Building the Kantorovich potential of three electrons on 13 sites of a simple cubic lattice

A finite lattice model has three electrons, at most one per site. The sites are A (0,0,0), B (1,0,0), C (2,0,0), D (1,1,0), E (2,1,0), F (2,2,0), G (0,0,1), H (1,0,1), J (2,0,1), K (1,1,1), L (2,1,1), M (1,2,1), P (1,2,2). The softened Coulomb pair energy 120/√(r² + 1) is rounded to w = 85, 69, 60, 54, 49, 45, 40, 38 at squared distances r² = 1, 2, 3, 4, 5, 6, 8, 9. The mean occupations are ρ = A 0.1, B 0.3, C 0.2, D 0.4, E 0.3, F 0.1, G 0.1, H 0.3, J 0.25, K 0.45, L 0.3, M 0.15, P 0.05. A plan is a mixture of configurations (lists of occupied sites) with these means, and V is the least mean repulsion of any plan. No quantum state with these occupations has less.

The pair energies are
   B  C  D  E  F  G  H  J  K  L  M  P
A 85 54 69 49 40 85 69 49 60 45 45 38
B    85 85 69 49 69 85 69 69 60 49 40
C       69 85 54 49 69 85 60 69 45 38
D          85 69 60 69 60 85 69 69 49
E             85 45 60 69 69 85 60 45
F                38 45 49 60 69 69 49
G                   85 54 69 49 49 45
H                      85 85 69 54 49
J                         69 85 49 45
K                            85 85 69
L                               69 60
M                                  85

Given any potential u on the sites, call a configuration's repulsion minus its sum of u its net energy. If c is the lowest of the 286 net energies, averaging gives V ≥ c + Σ u_i ρ_i. Start from the Fermi–Amaldi potential, 2/3 of Σ_{j≠i} w_ij ρ_j, rounded: u = A 115, B 129, C 128, D 128, E 128, F 115, G 116, H 130, J 126, K 127, L 130, M 118, P 102. The lowest is CGM, with c = 143 − 128 − 116 − 118 = −219, so V ≥ −219 + 377.95 = 158.95.

If every lowest configuration has at most k electrons in a set S, but ρ(S) > k, raising u on S by δ gains δ(ρ(S) − k), until a fuller configuration ties. Each step scans many sets for an S with a large gain. It lists the configurations that are lowest, then one that ties with them soonest and its present net energy.
1. S = BCDEHJKL has ρ = 2.5 but gets 1 from CGM. CHM has 2 there, at 168 − 128 − 130 − 118 = −208, so δ = 11. Now u = (115, 140, 139, 139, 139, 115, 116, 141, 137, 138, 141, 118, 102), c = −230, V ≥ 175.45.
2. S = BCDEHJKL has ρ = 2.5 but gets at most 2 from CGM, CHM. CHL has 3 there, at 207 − 139 − 141 − 141 = −214, so δ = 16. Now u = (115, 156, 155, 155, 155, 115, 116, 157, 153, 154, 157, 118, 102), c = −262, V ≥ 183.45.
3. S = ADFGKM has ρ = 1.3 but gets at most 1 from CHL, CHM, DHL. ACK has 2 there, at 174 − 115 − 155 − 154 = −250, so δ = 12. Now u = (127, 156, 155, 167, 155, 127, 128, 157, 153, 166, 157, 130, 102), c = −274, V ≥ 187.05.
4. S = EP has ρ = 0.35 but gets none from ACK, CDK, CFK, CHM, DGJ, DGL, DHL. AEK has 1 there, at 178 − 127 − 155 − 166 = −270, so δ = 4. Now u = (127, 156, 155, 167, 159, 127, 128, 157, 153, 166, 157, 130, 106), c = −274, V ≥ 188.45.
5. S = JKLMP has ρ = 1.2 but gets 1 from ACK, AEK, BEK, CDK, CFK, CHM, DGJ, DGL, DHL. BJM has 2 there, at 167 − 156 − 153 − 130 = −272, so δ = 2. Now u = (127, 156, 155, 167, 159, 127, 128, 157, 155, 168, 159, 132, 108), c = −276, V ≥ 188.85.
6. S = CEJL has ρ = 1.05 but gets 1 from ACK, AEK, BEK, BJM, CDK, CFK, CHM, DGJ, DGL, DHL, DJK, DJM, DJP. CGL has 2 there, at 167 − 155 − 128 − 159 = −275, so δ = 1. Now u = (127, 156, 156, 167, 160, 127, 128, 157, 156, 168, 160, 132, 108), c = −277, V ≥ 188.9.

The lowest configurations can now be mixed into ρ, and such a plan attains the bound:
probability | configuration | repulsion | sum of u
0.25 | DHL | 69 + 69 + 69 = 207 | 484
0.2 | BEK | 69 + 69 + 69 = 207 | 484
0.1 | BJM | 69 + 49 + 49 = 167 | 444
0.1 | CFK | 54 + 60 + 60 = 174 | 451
0.05 | ACK | 54 + 60 + 60 = 174 | 451
0.05 | AEK | 49 + 60 + 69 = 178 | 455
0.05 | CHM | 69 + 45 + 54 = 168 | 445
0.05 | DGJ | 60 + 60 + 54 = 174 | 451
0.05 | DGL | 60 + 69 + 49 = 178 | 455
0.05 | DJP | 60 + 49 + 45 = 154 | 431
0.05 | EJK | 69 + 69 + 69 = 207 | 484
Hence V = 0.25·207 + 0.2·207 + 0.1·167 + 0.1·174 + 0.05·174 + 0.05·178 + 0.05·168 + 0.05·174 + 0.05·178 + 0.05·154 + 0.05·207 = 188.9, which is 94.92 below the mean field, Σ_{i<j} w_ij ρ_i ρ_j = 283.82. Relative to that 94.92, the gap was 32% initially, 14% after step 1, 1.9% after step 3 and 0.053% after step 5.

Other starting points would have given:
trial potential | u, rounded | lowest | V ≥ | gap
zero | 0, 0, 0, 0, 0, 0, 0, 0, 0, 0, 0, 0, 0 | AFP | 127 | 65%
the Hartree potential Σ_{j≠i} w_ij ρ_j | 173, 193, 193, 192, 193, 173, 175, 196, 189, 191, 195, 177, 154 | CGM | 166.05 | 24%
the potential of ρ less the one unit of charge nearest the site (its own first) | 105, 134, 125, 141, 133, 106, 106, 136, 126, 144, 135, 111, 89 | BFK, EHM | 185.9 | 3.2%